Moment hierarchy for the spin-1/2 XXZ model on the stacked martini lattice, J = (1, 1, 1, 1), Δ = 2

Spins 1/2 with Pauli matrices X, Y, Z sit on the infinite stacked martini lattice (identical layers directly above each other). Its 3D cell has four sites (A1 to A3, B), and B(0,−1,0) is B shifted by (0,−1,0) cells. Each cell's ten bonds form four symmetry classes:
class 1, J₁ = 1: A1–A2, A1–A3, A2–A3 (in a layer, making triangles)
class 2, J₂ = 1: A1–B(0,−1,0), A2–B(−1,0,0), A3–B (in a layer, making three-arm stars)
class 3, J₃ = 1: A1–A1(0,0,1), A2–A2(0,0,1), A3–A3(0,0,1) (between layers, making chains)
class 4, J₄ = 1: B–B(0,0,1) (between layers, making chains)
H = Σ J (XᵢXⱼ + YᵢYⱼ + Δ ZᵢZⱼ) counts each bond once, with Δ = 2. Bound the ground-state energy per site, e.

Bounds and proved ranges are rounded outwards (lower ends down, upper ends up). Gaps and percentages come from the printed numbers.

Let t₁, t₂, t₃, t₄ be the means of ⟨XX + YY⟩ over each class and z₁, z₂, z₃, z₄ those of ⟨ZZ⟩ over each class. Then e = 0.75 t₁ + 0.75 t₂ + 0.75 t₃ + 0.25 t₄ + 1.5 z₁ + 1.5 z₂ + 1.5 z₃ + 0.5 z₄. Averaged over spin rotations about z, a bond has ⟨XX⟩ = ⟨YY⟩ = t/2. One bond splits into blocks with ZZ = −1 and 1, with levels −4, 0, 2. Term by term, e ≥ −(5/2) × 4 = −10.0000.

Any state bounds e from above. These repeat a unit along the given cell vectors, perhaps with commuting or disjoint gates on top, so that interval arithmetic can evaluate them on the infinite lattice.
optimized unit | repeated by | e ≤
eight unentangled spins | (1,0,0) (0,1,1) (0,0,2) | −4 + 10⁻⁶
eight spins with 20 commuting gates exp(−iθSᶻSᶻ), one a bond, in local axes | (1,0,0) (0,1,1) (0,0,2) | −4.3539
one 16-site cluster | (1,0,0) (0,1,1) (0,0,4) | −4.2591
one 16-site cluster joined by four 4-site gates | (1,0,0) (0,1,1) (0,0,4) | −4.3616

The matrix ⟨P†Q⟩ over any list of operators is positive semidefinite in every state. A ground state averaged over symmetries keeps its energy, so entries can be equated under translations and 12 point operations, and many vanish or coincide by spin symmetries and time reversal. Optimizing over the remaining entries, or moments, is a semidefinite program, whose dual certificate is verified in interval arithmetic. Lists are centred on A1 and B, with 1 included, and reach is the sum of an operator's sites' distances from the centre, in bonds. For example, with A1, A2, B(0,−1,0), A1(0,0,1) as sites 0 to 3, the matrix's real part includes
P \ Q | X₀ | X₁ | X₂ | iZ₀Y₂ | iZ₀Y₃
X₀ | 1 | (1/2)t₁ | (1/2)t₂ | (1/2)t₂ | (1/2)t₃
X₁ | (1/2)t₁ | 1 | ⟨X₁X₂⟩ | 0 | 0
X₂ | (1/2)t₂ | ⟨X₁X₂⟩ | 1 | −z₂ | 0
iZ₀Y₂ | (1/2)t₂ | 0 | −z₂ | 1 | ⟨Y₂Y₃⟩
iZ₀Y₃ | (1/2)t₃ | 0 | 0 | ⟨Y₂Y₃⟩ | 1

rung | operators added (how many at each centre) | moments | e ≥ | relative gap to −4.3616 | seconds
1 | X, Y, Z to reach 1 (18+18); H's own bond strings to reach 1 (15+15) | 20 | −5.0077 | 15% | <0.1
2 | X, Y, Z to reach 2 (54+60); H's own bond strings to reach 4 (78+84) | 370 | −4.8754 | 12% | 0.2
3 | other Pauli strings on bonds to reach 2 (36+30) | 376 | −4.6052 | 5.6% | 0.2
4 | products of spins two steps apart to reach 2 (189+216) | 1270 | −4.5428 | 4.2% | 1
5 | three-spin products to reach 2 (270+270) | 1270 | −4.4929 | 3.0% | 3
6 | X, Y, Z to reach 3 (126+138); other Pauli strings on bonds to reach 4 (156+168); products of spins two steps apart to reach 3 (243+216); three-spin products to reach 3 (756+810) | 3775 | −4.4311 | 1.6% | 34
Three-spin products live on connected triples.

Starting from rung 5's −4.4929, each group of operators is either dropped or extended by one shell, and the extensions' gains were used to choose rung 6:
operators | e ≥ if dropped | next reach (how many) | moments | e ≥ if extended
X, Y, Z | −4.4929 | 3 (126+138) | 2101 | −4.4736
H's own bond strings | −4.5128 | 5 (192+216) | 2706 | −4.4726
other Pauli strings on bonds | −4.4929 | 3 (144+150) | 1893 | −4.4614
products of spins two steps apart | −4.5401 | 3 (243+216) | 1455 | −4.4879
three-spin products | −4.5428 | 3 (756+810) | 1893 | −4.4374
Dropping three-spin products costs most, 0.0499 or 38% of that rung's gap. Of the extensions that were run, that of three-spin products gains most, 0.0555 or 42% of that rung's gap. Adding other Pauli strings on bonds gained 0.2702 at first, but none of that is lost by dropping them now.

Rung 6 raises the −10.0000 found by hand to −4.4311, with a separate certificate that isn't printed. So −4.4311 ≤ e ≤ −4.3616, which is 0.3616 to 0.4311 below the unentangled state's −4. Diagonalizing 16 sites with periods (1,0,1) (1,−1,−1) (0,1,−2) gives an uncertified −4.3933. Minimizing and maximizing a mean under rung 5 and e ≤ −4.3616 bounds it too.
symmetry-averaged mean | rung 6, uncertified | best trial state | proved range
t₁ | −0.240 | −0.197 | −0.513 to 0.011
t₂ | −0.391 | −0.262 | −0.818 to −0.080
t₃ | −0.497 | −0.396 | not run
t₄ | −0.344 | −0.270 | not run
z₁ | −0.321 | −0.320 | not run
z₂ | −0.857 | −0.903 | not run
z₃ | −0.866 | −0.906 | not run
z₄ | −0.864 | −0.920 | −0.986 to −0.521
XX on A1–B(0,−1,1) (2 steps) | 0.051 | not run | −0.022 to 0.202
XX on A1–A2(0,0,1) (2 steps) | 0.046 | not run | −0.055 to 0.145
XX on A1–A3(0,−1,1) (3 steps) | −0.040 | not run | −0.293 to 0.200
XX on A1–B(0,0,1) (3 steps) | −0.032 | not run | not run
XX on A1–A2(1,0,1) (4 steps) | 0.036 | not run | not run

At other values of Δ, rung 5 and a state with commuting gates, its repeating unit and angles chosen afresh for each row, give these bounds, beside some of the rung's uncertified means:
Δ | e ≥ | e ≤ | relative gap | z₁ | z₂ | z₃ | z₄ | XX on A1–B(0,−1,1)
0.5 | −2.6678 | −2.4040 | 11% | −0.16 | −0.27 | −0.33 | −0.24 | 0.43
1 | −3.0568 | −2.6342 | 16% | −0.25 | −0.46 | −0.51 | −0.43 | 0.29
1.5 | −3.6977 | −3.4496 | 7.2% | −0.31 | −0.69 | −0.72 | −0.69 | 0.15
2.5 | −5.3742 | −5.2905 | 1.6% | −0.33 | −0.89 | −0.90 | −0.90 | 0.04
3 | −6.3008 | −6.2458 | 0.88% | −0.33 | −0.93 | −0.94 | −0.94 | 0.03
4 | −8.2164 | −8.1874 | 0.35% | −0.33 | −0.97 | −0.97 | −0.97 | 0.01